A band-filling lower bound for the Hubbard model on the honeycomb bilayer at n = 1/4

Spin-½ electrons move on an infinite two-dimensional lattice with sites A, B, C and D in each cell. Each cell's bonds, with the far end's cell offset in brackets, are of two types:
  α: A–B, C–D, B–A(1,0), D–C(1,0), B–A(0,1), D–C(0,1)
  β (between the layers): A–C, B–D
Each site has four bonds.

  H = −Σ_bonds t T_ij + Σ_sites U d_i,

with T_ij = Σ_σ (c†_iσ c_jσ + h.c.), n_i = n_i↑ + n_i↓ and d_i = n_i↑ n_i↓. Here t = 1 and U = 2. There are n = 1/4 electrons per site, or 1 per cell, and e is the ground-state energy per site. How well does Pauli's principle for the Hubbard operators bound e?

Bounds are rounded outwards (lower ones down, upper ones up). Gaps come from the printed numbers.

All sites are equivalent, so a ground state averaged over lattice symmetries and spin rotations has ⟨n_iσ⟩ = 1/8. Split c_σ into ξ_σ = c_σ(1 − n_−σ) and η_σ = c_σ n_−σ. Their mean anticommutators are 7/8 and 1/8, with no cross term. On a site Σ_σ η†η = 2d and ξ†η = 0, so for any μ and λ, H − μN is a quadratic form in (ξ, η). Each level ε of the hopping matrix gives it the block [[ε − μ, ε − λ], [ε − λ, ε − μ + 1]]. Since 0 ≤ A†A ≤ {A, A†} for any sum A of these operators, the matching block of occupations lies between 0 and diag(7/8, 1/8). Its least energy f is the sum of the negative eigenvalues of that diagonal matrix times the form's block. They solve E² − τE + D = 0, with τ the product's trace and D its determinant. With both spins,
  e ≥ 0.25μ + 2 avg f(ε),
where avg is the mean over the levels.

At wave vector k the levels solve ε⁴ − (8 + 4 cos k₁ + 4 cos k₂ + 4 cos(k₁ − k₂))ε² + 10 + 12 cos k₁ + 12 cos k₂ + 2 cos 2k₁ + 4 cos(k₁ + k₂) + 12 cos(k₁ − k₂) + 2 cos 2k₂ + 4 cos(2k₁ − k₂) + 4 cos(k₁ − 2k₂) + 2 cos(2k₁ − 2k₂) = 0. Let w sum the products of t over the walks of j steps from A to each site. By j:
    1: 1 on B(−1,0), B(0,−1), B, C. Σw² = 4.
    2: 4 on A; 2 on D(−1,0), D(0,−1), D; 1 on A(−1,0), A(−1,1), A(0,−1), A(0,1), A(1,−1), A(1,0). Σw² = 34.
    3: 10 on C; 8 on B(−1,0), B(0,−1), B; 3 on C(−1,0), C(−1,1), C(0,−1), C(0,1), C(1,−1), C(1,0); 2 on B(−1,−1), B(−1,1), B(1,−1); 1 on B(−2,0), B(−2,1), B(0,−2), B(0,1), B(1,−2), B(1,0). Σw² = 364.
    4: 34 on A; 24 on 3 sites; 14 on 6 sites; 8 on 3 sites; 4 on 6 sites; 2 on 6 sites; 1 on 6 sites. Σw² = 4378.
    5: 106 on C; 86 on 3 sites; 50 on 6 sites; 38 on 3 sites; 21 on 6 sites; 10 on 6 sites; 5 on 6 sites; 3 on 6 sites; 2 on 3 sites; 1 on 6 sites. Σw² = 56224.
    6: 364 on A; 292 on 3 sites; 195 on 6 sites; 148 on 3 sites; 86 on 6 sites; 54 on 6 sites; 30 on 6 sites; 18 on 6 sites; 12 on 3 sites; 6 on 6 sites; 3 on 12 sites; 1 on 6 sites. Σw² = 752128.
The moment M_j = avg ε^j is (−1)^j w at the start, and M_2j = Σw². So M_2 = 4, M_4 = 34, M_6 = 364 and M_8 = 4378, and odd ones vanish.

A site's |t| add up to 4, so x = ε/4 lies in [−1, 1], and any polynomial p(x) ≤ f there gives a bound. It suffices that p ≤ 0, p ≤ τ and p² − τp + D ≥ 0, which exact root isolation confirms. The mean of x^j is M_j/4^j.
  μ = −4, λ = −4: τ = ε + 4.125, D = 0.109375ε + 0.4375, p = −0.001, and −1 + 2(−0.001) gives e ≥ −1.0020.
  μ = −2.5, λ = −2.9: τ = ε + 2.625, D = 0.021875ε + 119/3200, p = −0.817x⁴ + 0.768x³ + 0.01x² − 0.09x − 0.012, and −0.625 + 2(−0.012 + 0.01 × 0.25 − 0.817 × 17/128) gives e ≥ −0.8611.
  μ = −2.7, λ = −3.1: τ = ε + 2.825, D = 0.021875ε + 133/3200, p = −0.543x⁶ + 0.921x⁵ − 0.299x⁴ − 0.163x³ + 0.068x² + 0.007x − 0.004, and −0.675 + 2(−0.004 + 0.068 × 0.25 − 0.299 × 17/128 − 0.543 × 91/1024) gives e ≥ −0.8250.
For the last, with each entry rounded from its exact value:
ε | τ | D | roots | f | p
−4 | −1.175 | −0.046 | −1.213, 0.038 | −1.213 | −1.543
−3 | −0.175 | −0.024 | −0.266, 0.091 | −0.266 | −0.312
−2 | 0.825 | −0.002 | −0.003, 0.828 | −0.003 | −0.026
−1 | 1.825 | 0.020 | 0.011, 1.814 | 0 | −0.001
0 | 2.825 | 0.042 | 0.015, 2.810 | 0 | −0.004
1 | 3.825 | 0.063 | 0.017, 3.808 | 0 | −0.001
2 | 4.825 | 0.085 | 0.018, 4.807 | 0 | −0.002
3 | 5.825 | 0.107 | 0.018, 5.807 | 0 | −0.002
4 | 6.825 | 0.129 | 0.019, 6.806 | 0 | −0.013

Upper bounds come from trial states. Uncorrelated sites, filled at random so as to minimize just the on-site terms, have energy 0. A Hartree–Fock state with no appreciable local spins and about equal densities on all sites gives e ≤ −0.7652. Separate strips holding 7/8 of the bonds, in matrix-product states of bond dimension 50, give e ≤ −0.7168. A gap is the distance from a lower bound to −0.7652, relative to the energy 0.7652 gained over the uncorrelated sites.

Higher degrees use longer walks:
highest degree allowed | μ | λ | lower bound | gap | seconds
2 | −4 | −4 | −1.0020 | 31% | 0.3
4 | −2.5 | −2.9 | −0.8611 | 13% | 0.3
6 | −2.7 | −3.1 | −0.8250 | 7.8% | 0.3
8 | −2.49 | −2.9 | −0.8083 | 5.6% | 0.3
12 | −2.46 | −2.85 | −0.7940 | 3.8% | 0.4
16 | −2.46 | −2.83 | −0.7899 | 3.2% | 0.5
24 | −2.41 | −2.75 | −0.7867 | 2.8% | 0.8

Bounding the two parts of H separately gives −0.8016 for the free band (at degree 24) and 0 for the on-site term, a gap of 4.8%. With λ = μ, so that no multiple of ξ†η = 0 is added to H − μ Σ c†c, degree 24 gives −0.7984 in place of −0.7867.

Anderson's bound instead spreads one cell of H − μN over equivalent terms of an operator h on the sites A00 B00 C00 D00 A01 A10, numbered from 1, and takes its lowest level over all particle numbers. Sites are named by position, so B10 is site B of cell (1,0). The best weights, at μ = −3.72, round to
  h = −1.99 T_12 − 3.18(T_25 + T_26)/2 − 0.83 T_34 − 0.63 T_13 − 1.37 T_24 + 1.31 d_1 + 3.36 d_2 + 0.71 d_3 + 1.17 d_4 + 1.45(d_5 + d_6)/2 + 2.44 n_1 + 6.16 n_2 + 1.34 n_3 + 2.02 n_4 + 2.92(n_5 + n_6)/2.
With 0, 1, 2, … electrons the lowest levels are about 0.00, −0.188, −0.189, 0.83, 2.03, 3.79, 5.88, 8.37, 11.32, 14.68, 18.09, 26.85, 37.76. The proved minimum gives e ≥ [−0.1892 − 3.72]/4 = −0.9773. A separate certificate, not shown, has less rounded coefficients, and its own minimum over all particle numbers gives −0.9772.
Below, U varies, and new upper bounds are from mean-field states.
U | separate parts | degree 24 | cluster | upper bound
0.5 | −0.8016 | −0.7953 | −0.9935 | −0.7887
1 | −0.8016 | −0.7912 | −0.9875 | −0.7809
2 | −0.8016 | −0.7867 | −0.9772 | −0.7652
4 | −0.8016 | −0.7841 | −0.9616 | −0.7340
8 | −0.8016 | −0.7823 | −0.9423 | −0.6714
The cluster never beats the degree-24 bound here.

Result: −0.7867 ≤ e ≤ −0.7652, a gap of 2.8%. The lower bound comes from band filling at degree 24, by a separate certificate that is not shown.